Casimir bounds for a Heisenberg magnet on an infinite chain of corner-sharing squares

Site i has spin sᵢ and spin vector Sᵢ (ħ = 1). H is the sum of h over all shifts of the site numbers by multiples of 3. Enclose the ground-state energy per cell, e₀, for
  (a) h = 2S₁·S₂ + 2S₁·S₃ + 3S₂·S₄ + 3S₃·S₄, with all spins 1
  (b) h = S₁·S₂ + S₁·S₃ + S₂·S₄ + S₃·S₄, with spin 2 on site 1; 3/2 on sites 2 and 3
  (c) h = S₁·S₂ + S₁·S₃ + 2S₂·S₄ + 2S₃·S₄, with all spins 1
  (d) h = S₁·S₂ + S₁·S₃ + S₂·S₄ + S₃·S₄, with spin 1 on site 1; 3/2 on sites 2 and 3

Bounds are rounded outwards (lower ones down, upper ones up). Percentages come from the rounded numbers as printed.

(a) Giving each term its own lowest eigenvalue, e₀ ≥ −20. Larger blocks can do better, and the addition of angular momenta solves some of them. Translates of a term count as the same term.

If the spins of two groups of sites add up to p ≥ q, the scalar product of their spin vectors is at least −q(p + 1). Allowing stars (a site with some of its neighbours), write h as the sum of the left sides in
  S₄·(S₂ + S₃) ≥ −1·3 = −3
  2S₄·(S₂ + S₃ + S₅ + S₆) ≥ −2·1·5 = −10
The shared terms add up: 1 + 2 = 3 for S₂·S₄, S₃·S₄. So e₀ ≥ −13. Allowing bipartite blocks (two groups with every bond between them) gains nothing.

For an upper bound, take the state, repeated every six sites, with
  S₂ + S₃ + S₅ + S₆ (spin 4) and S₄ + S₇ (spin 2) coupled to spin 2 up, with scalar product −10 and ⟨S₂ᶻ⟩ = ⟨S₃ᶻ⟩ = ⟨S₅ᶻ⟩ = ⟨S₆ᶻ⟩ = 5/6, ⟨S₄ᶻ⟩ = ⟨S₇ᶻ⟩ = −2/3
In a group of sites at its largest spin p, Sᵢ acts as sᵢ/p times the group's spin, and an inner bond gives sᵢsⱼ. The moments follow from a rule: if spins p and q are coupled to total spin S with Sᶻ = S, the first has the mean z component [S(S+1) + p(p+1) − q(q+1)]/(2S + 2). A bond between separate factors of the state gives ⟨Sᵢᶻ⟩⟨Sⱼᶻ⟩. Two cells give e₀ ≤ [2·(−2/3)·(5/6) + 2·(−2/3)·(5/6) + 3·(−5/4) + 3·(−5/4) + 2·(−5/4) + 2·(−5/4) + 3·(−5/4) + 3·(−5/4)]/2 = −100/9 ≤ −11.1111.

Hence −13 ≤ e₀ ≤ −11.1111, a gap of 17% of the trial energy's depth below the spectrum's mean (at 0). A ring of 9 sites gives −12.389 (uncertified).

(b) Term by term, e₀ ≥ −18.

Allowing stars, write h as the sum of the left sides in
  S₄·(S₂ + S₃ + S₅ + S₆) ≥ −2·7 = −14
So e₀ ≥ −14. Allowing bipartite blocks gains nothing.

For an upper bound, take the state, repeated every three sites, with
  S₁ᶻ = −2, S₂ᶻ = S₃ᶻ = 3/2
This gives ⟨h⟩ = (−2)·(3/2) + (−2)·(3/2) + (3/2)·(−2) + (3/2)·(−2) = −12.

Hence −14 ≤ e₀ ≤ −12, a gap of 17% of the trial energy's depth below the spectrum's mean (at 0). A ring of 6 sites gives −14.000.

(c) Term by term, e₀ ≥ −12.

Allowing stars, write h as the sum of the left sides in
  S₄·(S₂ + S₃) ≥ −1·3 = −3
  S₄·(S₂ + S₃ + S₅ + S₆) ≥ −1·5 = −5
Here 1 + 1 = 2 for S₂·S₄, S₃·S₄. So e₀ ≥ −8. Allowing bipartite blocks gains nothing.

For an upper bound, take the state, repeated every three sites, with
  S₂ + S₃ (spin 2) and S₄ coupled to spin 1 up, with scalar product −3 and ⟨S₂ᶻ⟩ = ⟨S₃ᶻ⟩ = 3/4, ⟨S₄ᶻ⟩ = −1/2
This gives ⟨h⟩ = (−1/2)·(3/4) + (−1/2)·(3/4) + 2·(−3/2) + 2·(−3/2) = −27/4 = −6.75.

Hence −8 ≤ e₀ ≤ −6.75, a gap of 19% of the trial energy's depth below the spectrum's mean (at 0). A ring of 9 sites gives −7.541.

(d) Term by term, e₀ ≥ −10.

Allowing stars, write h as the sum of the left sides in
  S₄·(S₂ + S₃ + S₅ + S₆) ≥ −1·7 = −7
So e₀ ≥ −7. Allowing bipartite blocks gains nothing.

For an upper bound, take the state, repeated every six sites, with
  S₅ + S₈ + S₉ + S₁₂ (spin 6) and S₇ + S₁₀ (spin 2) coupled to spin 4 up, with scalar product −14 and ⟨S₅ᶻ⟩ = ⟨S₈ᶻ⟩ = ⟨S₉ᶻ⟩ = ⟨S₁₂ᶻ⟩ = 7/5, ⟨S₇ᶻ⟩ = ⟨S₁₀ᶻ⟩ = −4/5
Two cells give e₀ ≤ [−7/4 − 7/4 − 7/4 − 7/4 + (−4/5)·(7/5) − 7/4 − 7/4 + (7/5)·(−4/5)]/2 = −6.37.

Hence −7 ≤ e₀ ≤ −6.37, a gap of 9.9% of the trial energy's depth below the spectrum's mean (at 0). A ring of 6 sites gives −7.000.